Keeping one direction of a positive remainder for a sum of exponentials

(a) A particle in three dimensions has H = −∇² + V with V = −36e^(−r) + 6e^(−3r) (ħ²/2m = 1). E₀ is its lowest energy. Compare V with a solvable potential, then improve that bound by the Cauchy–Schwarz inequality.
(b) As in (a), with V = −60e^(−r) + 6e^(−3r).

Bounds are rounded outwards (lower ones down, upper ones up). Percentages come from the rounded numbers as printed.

(a) The ground state has no node, so work among s states. On u = rψ, with u(0) = 0, H acts as −u″ + Vu. Put z = 1 − e^(−r) ∈ (0, 1), so that z′ = 1 − z and V = −30 + 18z + 18z² − 6z³.

With the Hulthén potential V₀ = −5/z, H₀ has levels eₙ = −(5 + (n + 1)²)²/(2n + 2)² while (n + 1)² < 5, and a continuum from −5. It has φ = z e^(−2r) at energy e₀ = −9 and a gap Δ = 63/16 above it. The remainder P = V − V₀ + 8 is nonnegative,
  z(V − V₀ + 8) = 5 − 22z + 18z² + 18z³ − 6z⁴ = z(z − 1/2)²(12 − 6z) + (125/4)(z − 2/5)² + z²/4 ≥ 0
and dropping it gives E₀ ≥ −9 − 8 = −17.

Keep instead P ≥ |Pφ⟩⟨Pφ|/⟨P⟩ and H₀ ≥ e₀ + Δ(1 − |φ⟩⟨φ|). Their sum exceeds e₀ by at least the lower eigenvalue δ of a 2 × 2 matrix on the span of φ and Pφ, with trace Δ + ⟨P²⟩/⟨P⟩ and determinant Δ⟨P⟩. Averaging over the normalized φ², ⟨zⁿ⁺¹⟩/⟨zⁿ⟩ = (n + 3)/(n + 7), so ⟨1/z²⟩ = 15, ⟨1/z⟩ = 3, ⟨z⟩ = 3/7, ⟨z²⟩ = 3/14, ⟨z³⟩ = 5/42, ⟨z⁴⟩ = 1/14, ⟨z⁵⟩ = 1/22 and ⟨z⁶⟩ = 1/33. Then
  ⟨P⟩ = ⟨5/z − 22 + 18z + 18z² − 6z³⟩ = 15 − 22 + 54/7 + 27/7 − 5/7 = 27/7
  ⟨P²⟩ = ⟨25/z² − 220/z + 664 − 612z − 528z² + 912z³ + 108z⁴ − 216z⁵ + 36z⁶⟩ = 375 − 660 + 664 − 1836/7 − 792/7 + 760/7 + 54/7 − 108/11 + 12/11 = 8557/77
  trace = 63/16 + (8557/77)/(27/7) = 155623/4752 and determinant = 243/16
so E₀ ≥ −17 + δ = −17 + 155623/9504 − √((155623/9504)² − 243/16) > −16.530. From above, φ itself gives E₀ ≤ −17 + 27/7 = −92/7 < −13.142.

Take u = (1 + 5z)φ with φ = z e^(−5r/2), so that u′/φ = 1/z + 13/2 − 45z/2. Averaging over the normalized φ², ⟨zⁿ⁺¹⟩/⟨zⁿ⟩ = (n + 3)/(n + 8), so ⟨1/z²⟩ = 21, ⟨1/z⟩ = 7/2, ⟨z⟩ = 3/8, ⟨z²⟩ = 1/6, ⟨z³⟩ = 1/12, ⟨z⁴⟩ = 1/22 and ⟨z⁵⟩ = 7/264. Then
  norm = ⟨1 + 10z + 25z²⟩ = 1 + 15/4 + 25/6 = 107/12
  kinetic = ⟨1/z² + 13/z − 11/4 − 585z/2 + 2025z²/4⟩ = 21 + 91/2 − 11/4 − 1755/16 + 675/8 = 615/16
  potential = ⟨−30 − 282z − 552z² + 624z³ + 390z⁴ − 150z⁵⟩ = −30 − 423/4 − 92 + 52 + 195/11 − 175/44 = −162
and E₀ ≤ (615/16 − 162)/(107/12) = −5931/428 < −13.857.

So −16.530 ≤ E₀ ≤ −13.857, a gap of 19% of the binding energy. Numerically (uncertified) E₀ ≈ −13.9249. On the same scale the lower bounds −17.000 and −16.530 miss it by 22% and 19%, and the upper bounds −13.142 and −13.857 by 5.6% and 0.49%. The projection recovers 15% of what dropping P lost.

(b) Put z = 1 − e^(−r) ∈ (0, 1), so that z′ = 1 − z and V = −54 + 42z + 18z² − 6z³.

With the Hulthén potential V₀ = −4/z, H₀ has levels eₙ = −(4 + (n + 1)²)²/(2n + 2)² while (n + 1)² < 4, and a continuum from −4. It has φ = z e^(−3r/2) at energy e₀ = −25/4 and a gap Δ = 9/4 above it. The remainder P = V − V₀ + 30 is nonnegative,
  z(V − V₀ + 30) = 4 − 24z + 42z² + 18z³ − 6z⁴ = 36(z − 1/3)² + z³(18 − 6z) + 6z² ≥ 0
and dropping it gives E₀ ≥ −25/4 − 30 = −145/4.

Averaging over the normalized φ², ⟨zⁿ⁺¹⟩/⟨zⁿ⟩ = (n + 3)/(n + 6), so ⟨1/z²⟩ = 10, ⟨1/z⟩ = 5/2, ⟨z⟩ = 1/2, ⟨z²⟩ = 2/7, ⟨z³⟩ = 5/28, ⟨z⁴⟩ = 5/42, ⟨z⁵⟩ = 1/12 and ⟨z⁶⟩ = 2/33. Then
  ⟨P⟩ = ⟨4/z − 24 + 42z + 18z² − 6z³⟩ = 10 − 24 + 21 + 36/7 − 15/14 = 155/14
  ⟨P²⟩ = ⟨16/z² − 192/z + 912 − 1872z + 852z² + 1800z³ − 180z⁴ − 216z⁵ + 36z⁶⟩ = 160 − 480 + 912 − 936 + 1704/7 + 2250/7 − 150/7 − 18 + 24/11 = 14138/77
  trace = 9/4 + (14138/77)/(155/14) = 128449/6820 and determinant = 1395/56
so E₀ ≥ −145/4 + δ = −145/4 + 128449/13640 − √((128449/13640)² − 1395/56) > −34.82. From above, φ itself gives E₀ ≤ −145/4 + 155/14 = −705/28 < −25.17.

Take u = (1 + 7z)φ with φ = z e^(−4r), so that u′/φ = 1/z + 9 − 42z. Averaging over the normalized φ², ⟨zⁿ⁺¹⟩/⟨zⁿ⟩ = (n + 3)/(n + 11), so ⟨1/z²⟩ = 45, ⟨1/z⟩ = 5, ⟨z⟩ = 3/11, ⟨z²⟩ = 1/11, ⟨z³⟩ = 5/143, ⟨z⁴⟩ = 15/1001 and ⟨z⁵⟩ = 1/143. Then
  norm = ⟨1 + 14z + 49z²⟩ = 1 + 42/11 + 49/11 = 102/11
  kinetic = ⟨1/z² + 18/z − 3 − 756z + 1764z²⟩ = 45 + 90 − 3 − 2268/11 + 1764/11 = 948/11
  potential = ⟨−54 − 714z − 2040z² + 2304z³ + 798z⁴ − 294z⁵⟩ = −54 − 2142/11 − 2040/11 + 11520/143 + 1710/143 − 294/143 = −49152/143
and E₀ ≤ (948/11 − 49152/143)/(102/11) = −6138/221 < −27.77.

So −34.82 ≤ E₀ ≤ −27.77, a gap of 27% of the zero-point energy (25.9). Numerically (uncertified) E₀ ≈ −28.087. On the same scale the lower bounds −36.25 and −34.82 miss it by 32% and 26%, and the upper bounds −25.17 and −27.77 by 11% and 1.2%. The projection recovers 18% of what dropping P lost. Temple's inequality can't use this φ and this gap, because ⟨P⟩ ≥ Δ.